A moment hierarchy for spins 1 on a triangulated polyhedron with 17 vertices

All 17 sites have spin s = 1. H = Σ J Sᵢ·Sⱼ over 45 bonds:
J = 1 on the path 1–2–…–17, 1–3, 1–4, 1–15, 1–16, 2–6, 2–7, 2–16, 3–5, 3–6, 4–9, 4–15, 5–8, 5–9, 6–8, 7–11, 7–12, 7–16, 8–10, 8–11, 9–14, 9–15, 10–13, 10–14, 11–13, 12–16, 12–17, 13–17, 14–17, 15–17
It has 1.3×10⁸ states and 20 site symmetries. Enclose its ground-state energy E₀.

Bounds are rounded outwards (lower ones down, upper ones up). Gaps and percentages come from the printed bounds.

Luttinger–Tisza. As a matrix, J + diag(μ) ⪰ 0 for μ = 2.26 on {1,2,4,5,6,10,11,12,14,17}, 1.93 on {3,13} and 2.83 on {7,8,9,15,16}. Then H + ½Σ μSᵢ² is a sum of squares, and E₀ ≥ −½Σ μ s(s+1) = −½(10×2.26×2 + 2×1.93×2 + 5×2.83×2) ≥ −40.610. With s² instead, unentangled states have ⟨H⟩ ≥ −20.305.

Or split H into solvable pieces and their symmetry images, and add up the minima. S(A) sums the spins on the sites A:
  0.25 S(1,2,3)² ≥ 0 [10 images]
  0.25 S(1,2,16)² ≥ 0 [10 images]
  0.25 S(1,15,16)² ≥ 0 [10 images]
Pairs in several pieces get their full J: 2×0.5 = 1 on 1–2, 1–3, 1–15, 7–8 (and pairs equivalent by symmetry). Subtract the squares' s(s+1) terms, 22.5×2 = 45. So E₀ ≥ −45.

Singlets on 1–16, 2–6, 4–15, 5–8, 7–11, 9–14, 10–13, 12–17 give E₀ ≤ −8×2 = −16.

Matrix-product states of spin 0 keeping 10, 30, 100 and 300 multiplets (12 s) certify E₀ ≤ −25.808, −26.593, −26.984 and −27.032. From below, minimize ⟨H⟩ over moments that obey ⟨O†O⟩ ≥ 0 for O in a growing span of operators, and two commutator conditions that any ground state meets. Quadratics are Sᵢ·Sⱼ, Sᵢ×Sⱼ and the symmetric traceless tensors SᵢᵃSⱼᵇ (also with i = j). Gaps are relative to the best trial energy, −27.032:
  the identity and the 17 spins, which is Luttinger–Tisza with the best μ (14 moments, <0.1 s): E₀ ≥ −40.492, gap 50%
  + quadratics on the 45 bonds (217 moments, 0.2 s): E₀ ≥ −29.506, gap 9.2%
  + quadratics on 105 pairs within distance 2 (537 moments, 0.7 s): E₀ ≥ −28.907, gap 6.9%
  + quadratics on all 136 pairs (564 moments, 1 s): E₀ ≥ −28.832, gap 6.7%
  + ⟨[H, Sᵢ·Sⱼ×Sₖ]⟩ = 0 (564 moments, 1 s): E₀ ≥ −28.812, gap 6.6%
  + ⟨[O†, [H, O]]⟩ ≥ 0 (564 moments, 4 s): E₀ ≥ −28.583, gap 5.7%
So −1.6814 ≤ E₀/17 ≤ −1.5901. Entanglement gains at least −20.305 + 27.032 = 6.727, and the enclosure's width, 1.551, is 23% of that.

The quadratics gain 11.66 in reaching −28.832. That bound falls to −30.314 (13% of the gain lost) without Sᵢ·Sⱼ, falls to −34.967 (53% of the gain lost) without Sᵢ×Sⱼ and barely changes without the tensors.

Uncertified mean ⟨Sᵢ·Sⱼ⟩ in the last relaxation (trial state in brackets), for 96 of the 136 pairs:
  distance 1: −0.772 (−0.778) on 10 pairs like 1–2, −0.594 (−0.524) on 10 pairs like 1–3, −0.564 (−0.510) on 20 pairs like 1–15, −0.731 (−0.761) on 5 pairs like 7–8
  distance 2: 0.411 (0.337) on 10 pairs like 1–5, 0.515 (0.507) on 20 pairs like 1–7, −0.322 (−0.390) on 10 pairs like 1–12
  distance 3: −0.846 (−0.772) on 10 pairs like 1–8
  distance 4: 0.672 (0.626) on 3–13
The pieces' gap of 66% arises as the trial state's unrounded correlations give 0.25 S(1,2,3)² ≈ 0.59 against 0, 0.25 S(1,2,16)² ≈ 0.60 against 0 and 0.25 S(1,15,16)² ≈ 0.61 against 0.

With ⟨H⟩ at most the trial energy, quadratics and commutators certify that in any ground state ⟨Sᵢ·Sⱼ⟩, averaged over the 20 pairs like 1–15, is in [−0.924, −0.299], out of [−2, 1]. Likewise S(S+1) ≤ 7.9, so the total spin is at most 2.